Random springs in a harmonic Laves graph: the zero-point energy

Atoms of mass 1 on the infinite Laves graph (the cubic (10,3)-a net) have one displacement x each. A site has 3 neighbours. A bond costs ½K(x_i − x_j)², with K = 1. Independently, with probability 1/3, each bond has its stiffness multiplied by 3.
Bound the quantum ground-state energy per atom, e, with ħ = 1.

Bounds and ranges, including those in percent, are rounded outwards (lower ends down, upper ends up). Gaps and other percentages come from the printed bounds.

Let ξ = 1 or 3 be the factor on a bond's stiffness, so that ξ_k = ⟨ξᵏ⟩ = 5/3, 11/3, 29/3, 83/3, 245/3. With D the force-constant matrix in mass-weighted coordinates, e = ½ tr √D per atom. This is 0.81909 to 0.81918 if every ξ = 1, and 1.41871 to 1.41885 if every ξ = 3. It is jointly concave in the ξ's and, as a trace norm, jointly convex in their square roots. By Jensen's inequality, the uniform crystal with ξ = 5/3 gives e ≤ 1.0576, and that with ξ = 1.547 ≤ ⟨√ξ⟩² gives e ≥ 1.0187. The latter is also the energy of two pure domains, up to rounding.

At most μ₀ = 1 mode per atom can have ω > 0. The moments μ_k = tr Dᵏ per atom are sums over closed walks on the springs. Staying on one has the weight K(1/m_i + 1/m_j), and stepping to another at the same atom ±K/m. Using one bond j times brings a factor ξ_j:
μ₁ = 3ξ₁ = 5
μ₂ = 6ξ₂ + 6ξ₁² = 116/3
μ₃ = 12ξ₃ + 36ξ₁ξ₂ + 6ξ₁³ = 3274/9
μ₄ = 24ξ₄ + 96ξ₁ξ₃ + 54ξ₂² + 84ξ₁²ξ₂ = 34130/9
μ₅ = 48ξ₅ + 240ξ₁ξ₄ + 300ξ₂ξ₃ + 300ξ₁²ξ₃ + 330ξ₁ξ₂² + 60ξ₁³ξ₂ = 1136390/27

Now 2e sums ω over the modes, and μ_k sums ω²ᵏ. By Hölder's inequality, e ≤ ½√(μ₀μ₁) ≤ 1.1181 and e ≥ ½√(μ₁³/μ₂) ≥ 0.8989. Polynomials that are nonnegative for ω ≥ 0 and have no odd power beyond ω, summed over the modes, do better:
(ω − 1.5)²(ω − 3)²(ω² + 9ω + 24.75) = ω⁶ − 27ω⁴ + 379.6875ω² − 820.125ω + 501.1875 ≥ 0, so 1640.25e ≤ 501.1875μ₀ + 379.6875μ₁ − 27μ₂ + μ₃, or e ≤ 1.0483.
ω(ω − 2)²(ω − 3)²(31ω³ + 310ω² + 1111ω + 1500) = 31ω⁸ − 842ω⁶ + 8623ω⁴ − 50004ω² + 54000ω ≥ 0, so 108000e ≥ 50004μ₁ − 8623μ₂ + 842μ₃ − 31μ₄, or e ≥ 0.9753.

Such polynomials with n double roots need the moments up to μ_2n, and the best roots are Gauss nodes. The moments are exact, from an expansion in the fluctuations of ξ with the listed number of terms.
n | μ_2n/μ_(2n−1) | terms | e ≥ | e ≤ | gap/upper bound | seconds from n − 1 to n
2 | 10.4 | 61 | 0.990 | 1.047 | 5.4% | 0.002
3 | 11.6 | 326 | 1.0142 | 1.0371 | 2.2% | 0.005
4 | 12.3 | 1676 | 1.0236 | 1.0341 | 1.0% | 0.009
5 | 12.8 | 8461 | 1.0280 | 1.0332 | 0.50% | 0.03
6 | 13.1 | 42205 | 1.02986 | 1.03279 | 0.28% | 0.2
8 | 13.6 | 1036867 | 1.03126 | 1.03247 | 0.12% | 6
In all, 1.03126 ≤ e ≤ 1.03247.

The random mixture lies 1.1% to 1.4% above two pure domains. At other probabilities, with n = 7:
probability | μ₁ | μ₂ | e ≥ | e ≤ | excess over domains
0.1 | 3.6 | 19.44 | 0.88291 | 0.88465 | 0.4% to 0.7%
0.25 | 4.5 | 31.5 | 0.97864 | 0.98047 | 0.9% to 1.2%
0.5 | 6 | 54 | 1.13281 | 1.13443 | 1.2% to 1.4%
0.75 | 7.5 | 79.5 | 1.27948 | 1.28076 | 0.8% to 1.0%
0.9 | 8.4 | 96.24 | 1.36363 | 1.36469 | 0.34% to 0.44%